Inner projections for two particles on a 3-sphere, with Lorentzian repulsion

Two spin-½ fermions on the surface of a 3-sphere in ℝ⁴ have H = −½(∇₁² + ∇₂²) + V, with V = 10/(1 + r²) along the chord r, for unit radius. E is the lowest level of symmetry ³Pᵉ, whose states are functions of r times x₁y₂ − x₂y₁.

Bounds are rounded outwards (lower ones down, upper ones up). Gaps come from the printed numbers.

Write the state as f(r) times the free state with orbital momenta 1 and 1. On f, H = 3 + K + V, and means ⟨…⟩ have the weight r⁴(4 − r²)^(3/2) on [0, 2]. Here Krᵏ = ¼k(k + 8) rᵏ − k(k + 3) rᵏ⁻², so Kr² = −10 + 5r² and Kr³ = −18r + (33/4)r³. Its levels are 0, 5, 12, … ⟨Krᵏ⟩ = 0 and ⟨r⟩ = μ = (4096/945)/π ≈ 1.379680 give ⟨r²⟩ = 2, ⟨r³⟩ = (24/11)μ, ⟨r⁴⟩ = 14/3, ⟨r⁵⟩ = (768/143)μ, ⟨r⁶⟩ = 12, ⟨r⁷⟩ = (2048/143)μ and ⟨r⁸⟩ = 33.

Schwarz's inequality gives V ≥ |g⟩⟨g|/⟨g²/V⟩ for any g. Choosing g = (K − ε)f makes this weaker repulsion solvable: it lifts as many of K's levels above ε as the quadratic form G = ⟨fg⟩ + ⟨g²/V⟩ has negative directions. Try f = 1, with Kf = 0 and 1/V = (1 + r²)/10:
⟨(1 + r²)f²⟩ = ⟨1 + r²⟩ = 1 + 2 = 3.
So G = (3/10)ε² − ε, negative from 0 to 3.333. Hence E − 3 ≥ 3.333.

At ε = 3.416, one level must be lifted:
f = 1 + 0.67r² − 0.084r³
g = −10.116 + 1.512r + 1.06128r² − 0.406056r³
⟨fg⟩ ≈ ⟨−10.116 + 1.512r − 5.71644r² + 1.45673r³ + 0.58405r⁴ − 0.361205r⁵ + 0.0341087r⁶⟩ ≈ −14.6193
⟨g²/V⟩ ≈ ⟨10.2333 − 3.05908r + 8.31478r² − 1.91661r³ − 1.92873r⁴ + 1.05628r⁵ + 0.00632834r⁶ − 0.0861878r⁷ + 0.0164881r⁸⟩ ≈ 14.6160.
G ≈ −0.0033 < 0, so E − 3 ≥ 3.416. Bazley's projection on 1, 2, 4 and 8 of K's eigenfunctions gives 3.333, 3.4148, 3.416741 and 3.416753532.

Building f from the first n of 1, r², r³, …, with Rayleigh–Ritz in the same, encloses E − 3. Gaps are relative to V's shift of this level, about 3.42.
n | lower | upper | gap | time
2 | 3.4148 | 3.4177 | 0.085% | 10 ms
3 | 3.416736 | 3.416758 | 0.00064% | 10 ms
4 | 3.4167526 | 3.4167537 | 3.2×10⁻⁵% | 20 ms
6 | 3.416753510 | 3.416753537 | 7.9×10⁻⁷% | 30 ms
So, with Bazley's lower bound, 6.416753532 ≤ E ≤ 6.416753537.